Order of two Bloch levels at Z in a tetragonal lattice with space group P4̄2m

A particle in the infinite continuum has H = −∇² + V, with

V = 0.1 C₁ + 0.05 C₂ + 0.1 C₃ − 0.2 C₄
C₁ = cos z
C₂ = cos x + cos y
C₃ = cos x cos z + cos y cos z
C₄ = sin x sin y sin z

The coordinates are the phases bᵢ·r of the cell's reciprocal basis, so ∇² = ∂x² + ∂y² + 0.75∂z², with energies in units of ħ²b₁²/2m. Reciprocal vectors G = (h, j, l) have integer entries, and |G|² = h² + j² + 0.75l².

At Bloch vector k = (0, 0, 1/2), sector A is even under (x, y, z) → (−y, −x, z), and odd under (−x, y, −z). Sector B is even under (−y, −x, z) and (−x, y, −z). Bound their lowest levels, E_A and E_B, and Δ = E_B − E_A.

Bounds are rounded outwards (lower ones down, upper ones up). Percentages and bounds on Δ come from the printed numbers.

Term by term V ≥ −(0.1×1 + 0.05×2 + 0.1×2 + 0.2×1) = −0.6, and subdividing the cell proves V ≥ v = −0.224.

Sector A has symmetrized waves of kinetic energy 0.1875, 1.1875, 1.6875, …, of which nine are needed.

function | kinetic energy t | mean square
f₁ = sin(z/2) | 0.1875 | 1/2
f₂ = cos x sin(z/2) + cos y sin(z/2) | 1.1875 | 1/2
f₃ = sin(3z/2) | 1.6875 | 1/2
f₄ = sin x sin y cos(z/2) | 2.1875 | 1/8
f₅ = cos x sin(3z/2) + cos y sin(3z/2) | 2.6875 | 1/2
f₆ = sin x sin y cos(3z/2) | 3.6875 | 1/8
f₇ = sin(5z/2) | 4.6875 | 1/2
f₈ = cos x sin(5z/2) + cos y sin(5z/2) | 5.6875 | 1/2
f₉ = sin x sin y cos(5z/2) | 6.6875 | 1/8

C₁f₁ = −(1/2) f₁ + (1/2) f₃
C₂f₁ = f₂
C₃f₁ = −(1/2) f₂ + (1/2) f₅
C₄f₁ = (1/2) f₄ − (1/2) f₆
Vf₁ = −0.05 f₁ + 0.05 f₃ − 0.1 f₄ + 0.05 f₅ + 0.1 f₆
C₁f₃ = (1/2) f₁ + (1/2) f₇
C₂f₃ = f₅
C₃f₃ = (1/2) f₂ + (1/2) f₈
C₄f₃ = (1/2) f₄ − (1/2) f₉
Vf₃ = 0.05 f₁ + 0.05 f₂ − 0.1 f₄ + 0.05 f₅ + 0.05 f₇ + 0.05 f₈ + 0.1 f₉

So f₁ has energy θ = 0.1875 − 0.05 = 0.1375, and squared couplings (after normalization) w₃ = 0.05² = 0.0025, w₄ = 0.1²/4 = 0.0025, w₅ = 0.05² = 0.0025 and w₆ = 0.1²/4 = 0.0025. Orthogonal to f₁ and f₃, H ≥ t + v ≥ 1.1875 − 0.224 = 0.9635. So E = 0.1328 is a lower bound if the Schur complement of H − E on f₁ and f₃ is nonnegative. Each other function lowers that by at most the product of its couplings over t + v − E, which leaves 1/2 × [[a, b], [b, c]], with
a = 0.0047 − 0.0025/1.8307 − 0.0025/2.3307 − 0.0025/3.3307 ≥ 0.00151
c = 1.5547 − 0.0025/0.8307 − 0.0025/1.8307 − 0.0025/2.3307 − 0.0025/4.3307 − 0.0025/5.3307 − 0.0025/6.3307 ≥ 1.54781
|b| = |0.05 − 0.0025/1.8307 − 0.0025/2.3307| ≤ 0.04757
As a > 0 and ac ≥ b², E_A ≥ 0.1328. From above, f₁ + u f₃ has energy (0.1375 + 0.1 u + 1.6875 u²)/(1 + u²), and u = −0.032 gives E_A ≤ 0.1359.

Sector B starts at t = 0.1875, 1.1875, 1.6875, …, of which twelve are needed.

function | t | mean square
g₁ = cos(z/2) | 0.1875 | 1/2
g₂ = cos x cos(z/2) + cos y cos(z/2) | 1.1875 | 1/2
g₃ = cos(3z/2) | 1.6875 | 1/2
g₄ = cos x cos y cos(z/2) | 2.1875 | 1/8
g₅ = sin x sin y sin(z/2) | 2.1875 | 1/8
g₆ = cos x cos(3z/2) + cos y cos(3z/2) | 2.6875 | 1/2
g₇ = cos x cos y cos(3z/2) | 3.6875 | 1/8
g₈ = sin x sin y sin(3z/2) | 3.6875 | 1/8
g₉ = cos 2x cos(z/2) + cos 2y cos(z/2) | 4.1875 | 1/2
g₁₀ = sin 2x sin y sin(z/2) + sin x sin 2y sin(z/2) | 5.1875 | 1/4
g₁₁ = cos 2x cos(3z/2) + cos 2y cos(3z/2) | 5.6875 | 1/2
g₁₂ = sin 2x sin y sin(3z/2) + sin x sin 2y sin(3z/2) | 6.6875 | 1/4

C₁g₁ = (1/2) g₁ + (1/2) g₃
C₂g₁ = g₂
C₃g₁ = (1/2) g₂ + (1/2) g₆
C₄g₁ = (1/2) g₅ + (1/2) g₈
Vg₁ = 0.05 g₁ + 0.1 g₂ + 0.05 g₃ − 0.1 g₅ + 0.05 g₆ − 0.1 g₈
C₁g₂ = (1/2) g₂ + (1/2) g₆
C₂g₂ = g₁ + 2 g₄ + (1/2) g₉
C₃g₂ = (1/2) g₁ + (1/2) g₃ + g₄ + g₇ + (1/4) g₉ + (1/4) g₁₁
C₄g₂ = (1/4) g₁₀ + (1/4) g₁₂
Vg₂ = 0.1 g₁ + 0.05 g₂ + 0.05 g₃ + 0.2 g₄ + 0.05 g₆ + 0.1 g₇ + 0.05 g₉ − 0.05 g₁₀ + 0.025 g₁₁ − 0.05 g₁₂

Here θ = 0.1875 + 0.05 = 0.2375, and w₂ = 0.1² = 0.01, w₃ = 0.05² = 0.0025, w₅ = 0.1²/4 = 0.0025, w₆ = 0.05² = 0.0025 and w₈ = 0.1²/4 = 0.0025. Keeping g₁ and g₂, with E = 0.2228 below 1.6875 − 0.224:
a = 0.0147 − 0.0025/1.2407 − 0.0025/1.7407 − 0.0025/2.2407 − 0.0025/3.2407 ≥ 0.00936
c = 1.0147 − 0.0025/1.2407 − 0.01/1.7407 − 0.0025/2.2407 − 0.0025/3.2407 − 0.0025/3.7407 − 0.00125/4.7407 − 0.000625/5.2407 − 0.00125/6.2407 ≥ 1.0038
|b| = |0.1 − 0.0025/1.2407 − 0.0025/2.2407| ≤ 0.09687
As a > 0 and ac ≥ b², E_B ≥ 0.2228. From above, g₁ + u g₂ has energy (0.2375 + 0.2 u + 1.2375 u²)/(1 + u²), and u = −0.099 gives E_B ≤ 0.2276.

So far 0.0869 ≤ Δ ≤ 0.0948, which already puts A lower. Now let P project on a sector's n functions of least kinetic energy, listed above or not. Ritz's upper bound ignores the rest. Schur's lower bound keeps the couplings to them, but lowers V to −0.224 among them. Aronszajn's lowers W = V + 0.224 ≥ 0 to WP(PWP)⁻¹PW, and also bounds the second level, which Temple's inequality needs.

sector | n | Ritz (upper) | Schur | Aronszajn | Temple | (upper − best lower)/splitting | time
A | 1 | 0.1375 | 0.1324 | 0.1325 | 0.1253 | 5.5% | 11 ms
A | 3 | 0.1359 | 0.1328 | 0.1329 | 0.1286 | 3.3% | 4 ms
A | 8 | 0.1331161 | 0.1331114 | 0.1331115 | 0.1330908 | 0.0051% | 4 ms
A | 18 | 0.13311218 | 0.13311169 | 0.13311170 | 0.13310801 | 0.00053% | 5 ms
B | 1 | 0.238 | 0.218 | 0.219 | 0.211 | 21% | 4 ms
B | 3 | 0.2263 | 0.2230 | 0.2230 | 0.2190 | 3.7% | 3 ms
B | 8 | 0.223343 | 0.223326 | 0.223327 | 0.223262 | 0.018% | 4 ms
B | 18 | 0.22332816 | 0.22332768 | 0.22332768 | 0.22332414 | 0.00053% | 4 ms

Hence 0.09021550 ≤ Δ ≤ 0.09021646, and A is lower. Among all the levels at this k (uncertified), E_A is band 1 and E_B is band 2.

First-order perturbation theory gives Δ = 0.1. Second order gives 0.1375 − 0.0025/1.5 − 0.0025/2 − 0.0025/2.5 − 0.0025/3.5 ≈ 0.13287 for A, which is provably too low, by about 0.27% of |Δ|. For B it gives 0.2375 − 0.01/1 − 0.0025/1.5 − 0.0025/2 − 0.0025/2.5 − 0.0025/3.5 ≈ 0.22287, which is provably too low, by about 0.51% of |Δ|.

Against E_B ≈ 0.223327694 (from a more precise calculation), at n = 8 the Ritz value, 0.223342255, is 0.000014561 too high and the Schur bound, 0.223326911, is 0.000000783 too low. The omitted part of the state has mean kinetic energy 5.5 and mean potential 0.05 (uncertified), where the bound assumes −0.224. Giving every omitted function the least of their kinetic energies, 4.1875, makes the Schur bound 0.223320688, which multiplies its error by 8.9. Using the floor −0.6 instead makes the Schur bound 0.223325668, which multiplies its error by 2.6.